The best order of 6 unequal ions in a linear harmonic trap

6 classical particles move on the x axis: 1 of kind A (charge q = 1, trap energy x²), 2 of kind B (charge q = 1, trap energy 1.5x²), 1 of kind C (charge q = 3, trap energy x²) and 2 of kind D (charge q = 4, trap energy 1.5x²). A pair at distance r adds qq′/r. Find the order in the ground state, and enclose its energy E₀.

Bounds, including the cost of other orders, are rounded outwards (lower ones down, upper ones up), and the closest rival's energy down and its slack up. Percentages come from the printed bounds.

Clusters first. Write each trap energy as kx²/2. The k total 16, so Lagrange's identity bounds the trap energy below by Σ_pairs kk′r²/32, and each pair can be minimized alone.
pair | number | energy | best r | minimum
AB | 2 | (3/16)r² + 1/r | 1.387 | 1.0817
AC | 1 | (1/8)r² + 3/r | 2.289 | 1.9656
AD | 2 | (3/16)r² + 4/r | 2.201 | 2.7257
BB | 1 | (9/32)r² + 1/r | 1.211 | 1.2382
BC | 2 | (3/16)r² + 3/r | 2 | 2.2500
BD | 4 | (9/32)r² + 4/r | 1.923 | 3.1201
CD | 2 | (3/16)r² + 12/r | 3.175 | 5.6696
DD | 1 | (9/32)r² + 16/r | 3.053 | 7.8622
So E₀ ≥ 47.00. The sum of a triple's three such pair energies has the minimum (certified as below) ABB 3.715 (×1), ABC 5.491 (×2), ABD 7.196 (×4), CAD 10.661 (×2), DAD 13.737 (×1), BBC 6.056 (×1), BBD 7.915 (×2), CBD 11.161 (×4), DBD 14.287 (×2), CDD 21.181 (×1). Each pair lies in 4 triples, and dividing the total by 4 gives E₀ ≥ 48.70. The 15 clusters of 4, divided by 6, give 50.92. The 6 clusters of 5, divided by 4, give 53.31.

In a fixed order each pair energy is convex in x′ − x, so it lies above its tangent at trial positions, a constant force qq′/r². The particles then decouple. With G the net force on one from the others, minimizing kx²/2 − Gx gives E ≥ E_trial − Σ (kx − G)²/(2k) for that whole order. Take CDBBAD at −2.84, −1.17, −0.16, 0.39, 0.98, 2.19. For each later particle, a row gives the distance, the pair energy and the force on that particle.
C₁ | 1.67, 7.1856, 4.303 | 2.68, 1.1194, 0.418 | 3.23, 0.9288, 0.288 | 3.82, 0.7853, 0.206 | 5.03, 2.3857, 0.474
D₂ | 1.01, 3.9604, 3.921 | 1.56, 2.5641, 1.644 | 2.15, 1.8605, 0.865 | 3.36, 4.7619, 1.417
B₃ | 0.55, 1.8182, 3.306 | 1.14, 0.8772, 0.769 | 2.35, 1.7021, 0.724
B₄ | 0.59, 1.6949, 2.873 | 1.8, 2.2222, 1.235
A₅ | 1.21, 3.3058, 2.732
particle | G | kx | slack
C₁ | −5.689 | −5.68 | 2.0×10⁻⁵
D₂ | −3.544 | −3.51 | 0.00019
B₃ | −0.46 | −0.48 | 6.7×10⁻⁵
B₄ | 1.13 | 1.17 | 0.00027
A₅ | 1.981 | 1.96 | 0.00011
D₆ | 6.582 | 6.57 | 2.4×10⁻⁵
The rows' pair energies sum to 12.4048 + 13.1469 + 4.3975 + 3.9171 + 3.3058, and the trap adds 18.5401. The minimum for CDBBAD is therefore in [55.7115, 55.7122].

trial for CDBBAD | lower | upper | gap/E₀
equal spacing 1 from −2.6, matched to the equilibrium | 14 | 61 | 84%
equilibrium rounded to 0.1 | 55.44 | 55.76 | 0.57%
equilibrium rounded to 0.01 | 55.71150 | 55.71220 | 0.0013%
equilibrium rounded to 0.001 | 55.712004 | 55.712096 | 0.00017%
Measured from the final upper bound, the cluster bounds leave 16%, 13%, 8.6% and 4.3%.

The closest rival, CDBABD, taken at −2.86, −1.2, −0.19, 0.36, 0.9, 2.15, has the unbalanced forces −0.035, 0.057, 0.034, −0.159, 0.13, −0.007, so it can't go below its energy less its slack, 56.086 − 0.011 = 56.075. Certifying all 90 orders (up to reflection) at their equilibria, in interval arithmetic, took 0.2 s. The table has the lowest 14 and the highest two.
rank | order | spacings | E, at least
1 | CDBBAD | 1.67, 1.01, 0.55, 0.59, 1.21 | 55.712086
2 | CDBABD | 1.67, 1.01, 0.55, 0.55, 1.25 | 56.085
3 | CDABBD | 1.66, 1.00, 0.54, 0.56, 1.26 | 56.119
4 | CABBDD | 1.22, 0.61, 0.54, 0.95, 1.67 | 56.87
5 | DABBCD | 1.20, 0.59, 0.54, 0.88, 1.50 | 57.06
6 | CADBBD | 1.23, 0.96, 0.92, 0.57, 1.27 | 57.30
7 | CBABDD | 1.27, 0.55, 0.55, 0.95, 1.66 | 57.42
8 | DBABCD | 1.24, 0.54, 0.54, 0.88, 1.50 | 57.44
9 | DBBACD | 1.25, 0.55, 0.53, 0.87, 1.49 | 57.50
10 | CBBADD | 1.28, 0.56, 0.53, 0.94, 1.66 | 57.60
11 | CBDBAD | 1.30, 0.90, 0.91, 0.60, 1.21 | 57.82
12 | CABDBD | 1.22, 0.62, 0.89, 0.91, 1.29 | 57.92
13 | CBBDAD | 1.29, 0.57, 0.89, 0.95, 1.22 | 58.14
14 | CBDABD | 1.30, 0.89, 0.91, 0.55, 1.25 | 58.26
89 | BADCDB | 0.52, 0.82, 1.23, 1.25, 0.81 | 72.67
90 | BACDDB | 0.51, 0.71, 1.23, 1.39, 0.82 | 72.68
The first equilibrium's energy is at most 55.712087. So 55.712086 ≤ E₀ ≤ 55.712087, and the ground state is CDBBAD. Any inequivalent order costs at least 0.37 more, about 0.66% of E₀.